Bazley's bounds for two electrons in a three-dimensional trap, with screened Coulomb repulsion

Two electrons in ℝ³ have H = ½(p₁² + p₂² + r₁² + r₂²) + V in oscillator units, with V = 50/(r + r³) at distance r. E is the lowest level with relative angular momentum 1 (a triplet) and an unexcited centre of mass.

Bounds are rounded outwards (lower ones down, upper ones up). Gaps come from the printed numbers.

Write the state as f(r) times the free r exp(−r²/4). On f, H = 4 + K + V, and means ⟨…⟩ have the weight r⁴ exp(−r²/2). Here Krᵏ = k rᵏ − k(k + 3) rᵏ⁻², so Kr² = −10 + 2r² and Kr⁴ = −28r² + 4r⁴. ⟨Krᵏ⟩ = 0 and ⟨r⟩ = μ = (8/3)√(2/π) ≈ 2.127692 give ⟨r²⟩ = 5, ⟨r³⟩ = 6μ, ⟨r⁴⟩ = 35, ⟨r⁵⟩ = 48μ, ⟨r⁶⟩ = 315, ⟨r⁷⟩ = 480μ, ⟨r⁸⟩ = 3465, ⟨r⁹⟩ = 5760μ and ⟨r¹¹⟩ = 80640μ.

K has eigenfunctions f₀ = 1, f₁ = 1 − (1/5)r² and f₂ = 1 − (2/5)r² + (1/35)r⁴, at 0, 2 and 4, and ⟨f₁²⟩ = ⟨1 − (2/5)r² + (1/25)r⁴⟩ = 1 − 2 + 7/5 = 2/5 and ⟨f₂²⟩ = ⟨1 − (4/5)r² + (38/175)r⁴ − (4/175)r⁶ + (1/1225)r⁸⟩ = 1 − 4 + 38/5 − 36/5 + 99/35 = 8/35. If P projects on the first n, Schwarz's inequality gives Bazley's V ≥ P(PV⁻¹P)⁻¹P. K plus this smaller operator is an n × n matrix with all other levels untouched, so its levels are lower bounds. V⁻¹ = (r + r³)/50 needs
⟨f₀|r + r³|f₀⟩ = ⟨r + r³⟩ = μ + 6μ = 7μ
⟨f₀|r + r³|f₁⟩ = ⟨r + (4/5)r³ − (1/5)r⁵⟩ = μ + (24/5)μ − (48/5)μ = −(19/5)μ
⟨f₁|r + r³|f₁⟩ = ⟨r + (3/5)r³ − (9/25)r⁵ + (1/25)r⁷⟩ = μ + (18/5)μ − (432/25)μ + (96/5)μ = (163/25)μ
⟨f₀|r + r³|f₂⟩ = ⟨r + (3/5)r³ − (13/35)r⁵ + (1/35)r⁷⟩ = μ + (18/5)μ − (624/35)μ + (96/7)μ = (17/35)μ
⟨f₁|r + r³|f₂⟩ = ⟨r + (2/5)r³ − (86/175)r⁵ + (18/175)r⁷ − (1/175)r⁹⟩ = μ + (12/5)μ − (4128/175)μ + (1728/35)μ − (1152/35)μ = −(653/175)μ
⟨f₂|r + r³|f₂⟩ = ⟨r + (1/5)r³ − (102/175)r⁵ + (34/175)r⁷ − (27/1225)r⁹ + (1/1225)r¹¹⟩ = (7783/1225)μ.
Normalized, V⁻¹ ≈ [[0.2979, −0.2557, 0.04323], [−0.2557, 0.6936, −0.5251], [0.04323, −0.5251, 1.183]], which is inverted before rounding.
n = 1 gives the level 50/(7μ) ≈ 3.357, but f₁ stays at 2, so only E − 4 ≥ 2.
For n = 2, inverting and adding K gives [[4.9108, 1.8102], [1.8102, 4.1089]], with lowest eigenvalue 4.50985 − √(0.40095² + 1.8102²) ≈ 2.656 < 4, so E − 4 ≥ 2.655.
For n = 3, inverting and adding K gives [[5.719, 2.937, 1.095], [2.937, 5.680, 1.526], [1.095, 1.526, 5.483]], with lowest eigenvalue 2.718 < 6, so E − 4 ≥ 2.718.

Rayleigh–Ritz in the same functions gives upper bounds. Here are the bounds on E − 4, with gaps relative to V's shift of this level, about 2.73.
n | lower | upper | gap
1 | 2.000 | 7.162 | 189%
2 | 2.655 | 2.890 | 8.6%
4 | 2.7261 | 2.7292 | 0.11%
8 | 2.7281387 | 2.7281480 | 0.00034%
16 | 2.72814705 | 2.72814732 | 9.9×10⁻⁶%
32 | 2.7281472300 | 2.7281472336 | 1.3×10⁻⁷%
Even functions miss the cusp f′(0)/f(0) = 25/2. Altogether 6.7281472300 ≤ E ≤ 6.7281472336.